Checking a proposed bound for eight Majorana fermions with nine couplings

The γᵢ are Hermitian, with γᵢγⱼ + γⱼγᵢ = 2δᵢⱼ, and act on 16 states, of both fermion parities. A string is a Hermitian product such as iγ₁γ₂, and squares to 1. A bound on the lowest eigenvalue E₀ is claimed by adding the numbered lines. Is the proof sound, and is the claim true?
  (a) H = 2iγ₁γ₈ + iγ₄γ₆ + γ₁γ₃γ₆γ₇ − γ₁γ₅γ₆γ₇ − 2γ₁γ₆γ₇γ₈ − γ₂γ₃γ₄γ₇ − 2γ₂γ₃γ₅γ₇ + 2γ₃γ₆γ₇γ₈ − γ₄γ₅γ₆γ₈
    (1) iγ₄γ₆ + γ₁γ₃γ₆γ₇ − 2γ₁γ₆γ₇γ₈ + 2γ₃γ₆γ₇γ₈ ≥ −√10, as these anticommute
    (2) −2γ₂γ₃γ₅γ₇ − γ₄γ₅γ₆γ₈ ≥ −√5, as these anticommute
    (3) −γ₁γ₅γ₆γ₇ + 2iγ₁γ₈ ≥ −√5, as these anticommute
    Claim: E₀ ≥ −2√5 − √10
  (b) H = −3iγ₁γ₈ + iγ₄γ₆ − 3γ₁γ₃γ₆γ₇ − 2γ₁γ₅γ₆γ₇ + γ₁γ₆γ₇γ₈ − 2γ₂γ₃γ₄γ₇ + 2γ₂γ₃γ₅γ₇ − γ₃γ₆γ₇γ₈ − 3γ₄γ₅γ₆γ₈
    (1) iγ₄γ₆ + γ₁γ₆γ₇γ₈ − γ₃γ₆γ₇γ₈ ≥ −√3, as these anticommute
    (2) −2γ₂γ₃γ₄γ₇ + 2γ₂γ₃γ₅γ₇ ≥ −2√2, as these anticommute
    (3) −3γ₁γ₃γ₆γ₇ − 2γ₁γ₅γ₆γ₇ − 3iγ₁γ₈ − 3γ₄γ₅γ₆γ₈ ≥ −√31, as these anticommute
    Claim: E₀ ≥ −2√2 − √3 − √31

Proved bounds are rounded outwards (lower ones down, upper ones up). Percentages come from the rounded numbers as printed.

(a) Line by line:
(1) (iγ₄γ₆ + γ₁γ₃γ₆γ₇ − 2γ₁γ₆γ₇γ₈ + 2γ₃γ₆γ₇γ₈)² = 10, so the minimum is −√10.
(2) (−2γ₂γ₃γ₅γ₇ − γ₄γ₅γ₆γ₈)² = 5, so the minimum is −√5.
(3) (−γ₁γ₅γ₆γ₇ + 2iγ₁γ₈)² = 5, so the minimum is −√5.
The left sides add up to H − (−γ₂γ₃γ₄γ₇), not to H. With the missing term bounded by its size, the argument proves only E₀ ≥ −√10 − √5 − √5 − 1 = −1 − 2√5 − √10 ≥ −8.6345, against the claimed −2√5 − √10 ≈ −7.6344.

For an upper bound, start from the uniform mixture with iγ₄γ₆ = iγ₁γ₈ = −1, γ₂γ₃γ₅γ₇ = 1. With c = cos θ and s = sin θ, U = exp(iθG/2) has U†PU = cP + i·sPG if P anticommutes with G. Apply U in turn for
  G = γ₁γ₃γ₆γ₇, c₁ = 4/5, s₁ = 3/5
  G = iγ₁γ₂γ₃γ₅γ₆γ₈, c₂ = 15/17, s₂ = −8/17
  G = iγ₄γ₅, c₃ = 12/13, s₃ = −5/13
  G = γ₃γ₆γ₇γ₈, c₄ = 24/25, s₄ = −7/25
Only products of the fixed strings have nonzero means in the starting state, so ⟨iγ₁γ₈⟩ = −c₁c₄ = −96/125, ⟨iγ₄γ₆⟩ = −c₁c₂c₃c₄ = −3456/5525, ⟨γ₁γ₃γ₆γ₇⟩ = c₁s₄ = −28/125, ⟨γ₁γ₅γ₆γ₇⟩ = ⟨γ₄γ₅γ₆γ₈⟩ = 0, ⟨γ₁γ₆γ₇γ₈⟩ = −s₂c₄ = 192/425, ⟨γ₂γ₃γ₄γ₇⟩ = −c₂s₃ = 75/221, ⟨γ₂γ₃γ₅γ₇⟩ = c₂c₃ = 180/221, ⟨γ₃γ₆γ₇γ₈⟩ = −s₁c₂ = −9/17. This gives ⟨H⟩ = 2·(−96/125) − 3456/5525 − 28/125 − 2·(192/425) − 75/221 − 2·(180/221) + 2·(−9/17) ≤ −6.3161. That does not contradict the claim.

On any set of mutually anticommuting strings P, Σ⟨P⟩² ≤ 1, because the operator Σ⟨P⟩P has the mean Σ⟨P⟩² and squares to that same number. These inequalities can be added with weights. The weighted sets
  1 × {iγ₁γ₈, γ₁γ₃γ₆γ₇, γ₁γ₅γ₆γ₇}
  3 × {γ₂γ₃γ₄γ₇, γ₂γ₃γ₅γ₇, γ₄γ₅γ₆γ₈}
  2 × {iγ₄γ₆, γ₁γ₅γ₆γ₇, γ₁γ₆γ₇γ₈, γ₂γ₃γ₄γ₇}
  2 × {γ₁γ₆γ₇γ₈, γ₂γ₃γ₄γ₇, γ₂γ₃γ₅γ₇}
  2 × {iγ₄γ₆, γ₁γ₃γ₆γ₇, γ₁γ₆γ₇γ₈, γ₃γ₆γ₇γ₈}
  4 × {iγ₁γ₈, γ₁γ₃γ₆γ₇, γ₃γ₆γ₇γ₈}
add up to 5⟨iγ₁γ₈⟩² + 4⟨iγ₄γ₆⟩² + 7⟨γ₁γ₃γ₆γ₇⟩² + 3⟨γ₁γ₅γ₆γ₇⟩² + 6⟨γ₁γ₆γ₇γ₈⟩² + 7⟨γ₂γ₃γ₄γ₇⟩² + 5⟨γ₂γ₃γ₅γ₇⟩² + 6⟨γ₃γ₆γ₇γ₈⟩² + 3⟨γ₄γ₅γ₆γ₈⟩² ≤ 14. By Cauchy–Schwarz, with each squared coupling divided by its coefficient in that sum,
  ⟨H⟩² ≤ 14·(4/5 + 1/4 + 1/7 + 1/3 + 4/6 + 1/7 + 4/5 + 4/6 + 1/3) = 579/10,
so E₀ ≥ −7.6093. The claim is true, though its proof was not sound.

Hence −7.6093 ≤ E₀ ≤ −6.3161, a gap of 20% of the trial energy's depth below the spectrum's mean (at 0). Numerically (uncertified) E₀ ≈ −7.1378, so the upper bound has 64% of the slack.

(b) Line by line:
(1) (iγ₄γ₆ + γ₁γ₆γ₇γ₈ − γ₃γ₆γ₇γ₈)² = 3, so the minimum is −√3.
(2) (−2γ₂γ₃γ₄γ₇ + 2γ₂γ₃γ₅γ₇)² = 8, so the minimum is −2√2.
(3) γ₁γ₅γ₆γ₇ and γ₄γ₅γ₆γ₈ commute, and leave the cross term 2(−2γ₁γ₅γ₆γ₇)(−3γ₄γ₅γ₆γ₈) = 12γ₁γ₄γ₇γ₈. The square is 31 + 12γ₁γ₄γ₇γ₈, so the minimum is −√43, not −√31.
The left sides add up to H. With line (3) corrected, the argument proves only E₀ ≥ −√3 − 2√2 − √43 = −2√2 − √3 − √43 ≥ −11.1180, against the claimed −2√2 − √3 − √31 ≈ −10.1282.

For an upper bound, start from the uniform mixture with iγ₄γ₆ = γ₂γ₃γ₅γ₇ = −1, iγ₁γ₈ = 1. Apply U in turn for
  G = γ₃γ₆γ₇γ₈, c₁ = 4/5, s₁ = −3/5
  G = iγ₂γ₃γ₄γ₆γ₇γ₈, c₂ = 15/17, s₂ = −8/17
  G = iγ₄γ₅, c₃ = 4/5, s₃ = 3/5
  G = γ₁γ₄γ₅γ₇, c₄ = 15/17, s₄ = −8/17
Then ⟨iγ₁γ₈⟩ = c₁c₂c₄ = 180/289, ⟨iγ₄γ₆⟩ = −c₁c₃c₄ = −48/85, ⟨γ₁γ₃γ₆γ₇⟩ = −s₁c₂ = 9/17, ⟨γ₁γ₅γ₆γ₇⟩ = −c₁c₃s₄ = 128/425, ⟨γ₁γ₆γ₇γ₈⟩ = ⟨γ₃γ₆γ₇γ₈⟩ = 0, ⟨γ₂γ₃γ₄γ₇⟩ = c₂s₃ = 9/17, ⟨γ₂γ₃γ₅γ₇⟩ = −c₂c₃ = −12/17, ⟨γ₄γ₅γ₆γ₈⟩ = −s₂ = 8/17. This gives ⟨H⟩ = −3·(180/289) − 48/85 − 3·(9/17) − 2·(128/425) − 2·(9/17) + 2·(−12/17) − 3·(8/17) ≤ −8.5061. That does not contradict the claim.

The weighted sets
  6 × {iγ₁γ₈, γ₁γ₃γ₆γ₇, γ₁γ₅γ₆γ₇}
  7 × {γ₂γ₃γ₄γ₇, γ₂γ₃γ₅γ₇, γ₄γ₅γ₆γ₈}
  4 × {iγ₁γ₈, γ₁γ₃γ₆γ₇, γ₄γ₅γ₆γ₈}
  2 × {iγ₄γ₆, γ₁γ₅γ₆γ₇, γ₁γ₆γ₇γ₈, γ₂γ₃γ₄γ₇}
  3 × {iγ₄γ₆, γ₁γ₃γ₆γ₇, γ₁γ₆γ₇γ₈, γ₃γ₆γ₇γ₈}
  1 × {iγ₁γ₈, γ₁γ₃γ₆γ₇, γ₃γ₆γ₇γ₈}
add up to 11⟨iγ₁γ₈⟩² + 5⟨iγ₄γ₆⟩² + 14⟨γ₁γ₃γ₆γ₇⟩² + 8⟨γ₁γ₅γ₆γ₇⟩² + 5⟨γ₁γ₆γ₇γ₈⟩² + 9⟨γ₂γ₃γ₄γ₇⟩² + 7⟨γ₂γ₃γ₅γ₇⟩² + 4⟨γ₃γ₆γ₇γ₈⟩² + 11⟨γ₄γ₅γ₆γ₈⟩² ≤ 23. By Cauchy–Schwarz,
  ⟨H⟩² ≤ 23·(9/11 + 1/5 + 9/14 + 4/8 + 1/5 + 4/9 + 4/7 + 1/4 + 9/11) = 1417007/13860,
so E₀ ≥ −10.1113. The claim is true, though its proof was not sound.

Hence −10.1113 ≤ E₀ ≤ −8.5061, a gap of 19% of the trial energy's depth below the spectrum's mean (at 0). Numerically E₀ ≈ −9.4989, so the upper bound has 62% of the slack.